Moment bounds for two spin-3/2 ions joined by a ligand at 135°

The cluster has eight orbitals and 10 electrons, with model parameters in eV:
- ions A and B: orbitals d₁, d₂ and d₃ at ε = −4; U = 3, J = 0.5
- ligand L: orbitals x and y at ε = −6; U = 4, J = 1.2
Each atom has Σ εᵢnᵢ + U Σ nᵢ↑nᵢ↓, plus Kanamori's (U − 5J/2)nᵢnⱼ − 2J Sᵢ·Sⱼ + J(c†ᵢ↑c†ᵢ↓cⱼ↓cⱼ↑ + h.c.) for each pair of its orbitals. The hopping −t Σσ (c†ᵢσ cⱼσ + h.c.) has t = 0.55 for A(d₁)–L(x); t = −0.55 for B(d₁)–L(x); t = 0.23 for A(d₁)–L(y) and B(d₁)–L(y).

E(S) is this finite model's lowest energy with total spin S, measured from −27 eV, the rounded minimum without hopping. Do high-degree operators on single atoms or bilinears between atoms give the better lower bound?

Bounds are rounded outwards (lower ones down, upper ones up). Gaps and percentages come from the printed numbers, and those marked ≤ are rounded up.

Writing n(s) for n electrons with spin s, the interacting atoms have these lowest energies at and near their fillings:
- A and B: 2(0) at −5.5; 2(1) at −6.5; 3(1/2) at −6; 3(3/2) at −7.5; 4(0) at −3.5; 4(1) at −4.5
- L: 2(0) at −9.2; 2(1) at −11.6; 3(1/2) at −12; 4(0) at −12

Without hopping, a lowest state has 3(3/2) on A, 4(0) on L and 3(3/2) on B, at −7.5 − 12 − 7.5. With it, numerical eigenvectors give E(0) ≤ −0.23070, E(1) ≤ −0.22964, E(2) ≤ −0.22751 and E(3) ≤ −0.2242. For certified lower bounds we minimize ⟨H⟩ over symmetric moments that make ⟨X†Y⟩ positive semidefinite for X and Y in one list for the whole cluster, in a state annihilated by Σnᵢ − 10, by the total Sᶻ − S and S⁺, and by operators that lead to an impossible sector. The list always has 1, c, c† and the bilinears within each atom.

One route adds the bilinears between atoms, which gives the D, Q and G conditions. The other makes each interacting atom's density matrix positive, and adds the spin-½ parts of its cubic operators c†cc and quintic ones c†c†ccc, with adjoints, in which just one orbital, a hopping one, appears an odd number of times. For example, with A's orbitals numbered in order, the commutator of c₁↑ with that atom's energy is −4c₁↑ + 3n₁↓c₁↑ + 1.5n₂↑c₁↑ + 2n₂↓c₁↑ − 0.5S⁻₂c₁↓ + 0.5c†₁↓c₂↓c₂↑ + 1.5n₃↑c₁↑ + 2n₃↓c₁↑ − 0.5S⁻₃c₁↓ + 0.5c†₁↓c₃↓c₃↑. Spin dressing adds Sᶻc↑ + S⁻c↓, with an ion's spin and another atom's hopping electron.

constraints | moments for each S | seconds | E(0) ≥ | E(1) ≥ | E(2) ≥ | gap/|E(0)|
atomic density matrices | 125, 249, 249 | 0.6 | −0.384 | −0.349 | −0.2879 | 66%
those + cubic | 245, 489, 489 | 1.4 | −0.2369 | −0.2361 | −0.2331 | 2.7%
those + cubic + quintic | 885, 1769, 1769 | 24 | −0.2359 | −0.2353 | −0.2320 | 2.3%
DQG | 159, 364, 364 | 0.9 | −0.23129 | −0.23007 | −0.22753 | 0.26%
DQG + atomic density matrices | 201, 447, 447 | 2.0 | −0.23126 | −0.23004 | −0.22753 | 0.24%
both routes | 921, 1887, 1887 | 24 | −0.23080 | −0.22999 | −0.22753 | 0.043%
both + spin dressing | 1124, 2343, 2343 | 39 | −0.23074 | −0.22973 | −0.22753 | ≤0.02%

For the singlet, which hopping takes down to −0.231 eV, the atomic route leaves 8.8 times the gap that DQG does. The trial states put the triplet 1.06 meV above the singlet, and the table proves at least 0.97 meV. These are some uncertified optimal moments for S = 0, each rounded on its own, where a hop is Σσ (c†c + h.c.).

mean of | first row | with cubic | DQG | last row | trial state, symmetrized
electrons in A(d₁) | 1.000 | 1.015 | 1.036 | 1.036 | 1.036
electrons in A(d₂) | 1.029 | 1.012 | 1.000 | 1.000 | 1.000
electrons in L(x) | 1.885 | 1.934 | 1.938 | 1.939 | 1.939
electrons in L(y) | 1.999 | 1.989 | 1.990 | 1.990 | 1.990
electrons in B(d₁) | 1.000 | 1.015 | 1.036 | 1.036 | 1.036
electrons in B(d₂) | 1.029 | 1.012 | 1.000 | 1.000 | 1.000
spin squared on A | 3.649 | 3.679 | 3.685 | 3.686 | 3.686
spin squared on B | 3.649 | 3.679 | 3.685 | 3.686 | 3.686
hop A(d₁)–L(x) | 0.657 | 0.370 | 0.357 | 0.354 | 0.354
hop A(d₁)–L(y) | 0.018 | 0.143 | 0.130 | 0.132 | 0.132
hop L(x)–B(d₁) | −0.657 | −0.370 | −0.357 | −0.354 | −0.354
hop L(y)–B(d₁) | 0.018 | 0.143 | 0.130 | 0.132 | 0.132
spin product of A and B | −3.605 | −3.650 | −3.659 | −3.660 | −3.660

Scaling every hopping changes the comparison as follows.

S | factor | E(S) ≤ | with cubic | gap | DQG | gap
0 | 0.25 | −0.014782 | −0.014811 | 0.20% | −0.014786 | ≤0.03%
0 | 0.5 | −0.058821 | −0.05926 | 0.75% | −0.058862 | 0.070%
0 | 2 | −0.8645 | −0.9287 | 7.4% | −0.8713 | 0.79%
0 | 4 | −2.9221 | −3.222 | 10% | −2.9609 | 1.3%
1 | 0.25 | −0.014777 | −0.014808 | 0.21% | −0.014780 | ≤0.03%
1 | 0.5 | −0.058746 | −0.05921 | 0.79% | −0.058775 | 0.049%
1 | 2 | −0.8538 | −0.9204 | 7.8% | −0.8590 | 0.61%
1 | 4 | −2.8814 | −3.196 | 11% | −2.9204 | 1.4%
2 | 0.25 | −0.014767 | −0.014794 | 0.18% | −0.014768 | ≤0.01%
2 | 0.5 | −0.058596 | −0.05900 | 0.69% | −0.058597 | ≤0.01%
2 | 2 | −0.83124 | −0.8890 | 6.9% | −0.83128 | ≤0.01%
2 | 4 | −2.78153 | −3.064 | 10% | −2.78168 | ≤0.01%